Delsarte–Yudin bounds for 43 particles on the sphere S⁵ with the double-Gaussian potential exp(−r²) − 0.5 exp(−3r²)

N = 43 classical particles lie on the unit sphere in ℝ⁶, and r is the chord between two. The energy E sums exp(−r²) − 0.5 exp(−3r²) over all 903 pairs, and E₀ is its minimum. Particles may coincide.

Bounds are rounded outwards (lower ones down, upper ones up). Gaps and the slack on the trial come from the printed bounds, and shares of the slack are rounded so that they add up.

Write exp(−r²) − 0.5 exp(−3r²) as f(t), with t = x·y = 1 − r²/2. The zonal polynomials of S⁵ are P₁ = t, P₂ = (6t² − 1)/5, P₃ = (8t³ − 3t)/5, P₄ = (80t⁴ − 48t² + 3)/35, P₅ = (24t⁵ − 20t³ + 3t)/7, … By the addition theorem, each structure factor S_k = 1 + (2/43) Σ_pairs P_k(t) is a sum of squares. For h = Σ c_k P_k,
E = 924.5 c₀ − 21.5 h(1) + Σ_pairs (f − h) + 21.5 Σ_(k≥1) c_k S_k,
so E₀ ≥ 924.5 c₀ − 21.5 h(1) if h ≤ f and c₁, c₂, … ≥ 0. Numerically f = 0.174 + 0.296 P₁ + 0.183 P₂ + 0.0232 P₃ − 0.0516 P₄ − 0.0559 P₅ − 0.0366 P₆ + … The negative P₄ term rules out h = f.

Linear programs find h, and interval arithmetic proves h ≤ f. The dual optimum (uncertified) gives a particle w partners at each contact point t, and its first negative S_k shows the least degree worth trying next.
degree | t (w) with w ≥ 0.01 | f(t) | lower bound | next S_k ≤ −0.002 (k ≤ 14) | seconds
1 | −0.024 (42) | 0.128 | 115.5 | S₂ = −7.4 | 0.04
2 | −1 (1.3), −0.112 (36.3), 1 (4.4) | 0.018, 0.108, 0.5 | 131.596 | – | 0.04

The best of 300 descents puts the particles on 12 sites, to within r = 0.02: 7 sites holding 4 and 5 sites holding 3. Pairs of sites lie at t = −0.996 (×5), −0.993 (×1), −0.043 (×10), −0.024 (×10), 0.0002 (×20), 0.028 (×10), 0.048 (×10). Its S_k start 0.0030, 0.022, 0.26, 10, 0.21, 5.3. Its verified energy gives 131.596 ≤ E₀ ≤ 132.594. Random positions average 156.75, so the correlation energy (the amount that the upper bound saves) is 24.16. Relative to the correlation energy, the gap is 71% at degree 1 and 4.1% at 2.

A short certificate is exactly
h = 0.1539 + 0.241 P₁ + 0.105 P₂,
with h ≤ f proved on 8 subintervals. It has h(1) = 0.4999 against f(1) = 0.5, so E₀ ≥ 131.53. Its slack on the trial is 1.06. From unrounded values, the S_k supply 6.1% of that, including S₂ (4.7%). The table shares out the rest, assigning the trial's pairs to the nearest local minimum of f − h.
t | P₁, P₂ | f | h | pairs | share of slack
−1 | −1, 1 | 0.0183 | 0.0179 | 76 | 4.5%
−0.111 | −0.111, −0.185 | 0.1078 | 0.1077 | 770 | 88.8%
1 | 1, 1 | 0.5000 | 0.4999 | 57 | 0.6%

The same h gives E₀ ≥ 0.07695N² − 0.24995N for every N.
N | lower | trial's sites × occupancy | upper
41 | 119.105 | 5×4 + 7×3 | 120.089
42 | 125.241 | 6×4 + 6×3 | 126.224
43 | 131.53 | 7×4 + 5×3 | 132.594
44 | 137.97 | 8×4 + 4×3 | 139.11
45 | 144.57 | 9×4 + 3×3 | 145.75

Must particles come close? If all pairs have r ≥ r₀, h ≤ f is only needed there, and degree 14 gives E ≥ 131.769 for r₀ = 0.05, E ≥ 132.266 for r₀ = 0.1 and E ≥ 133.94 for r₀ = 0.2. The last exceeds the upper bound, so every ground state has a pair with r < 0.2.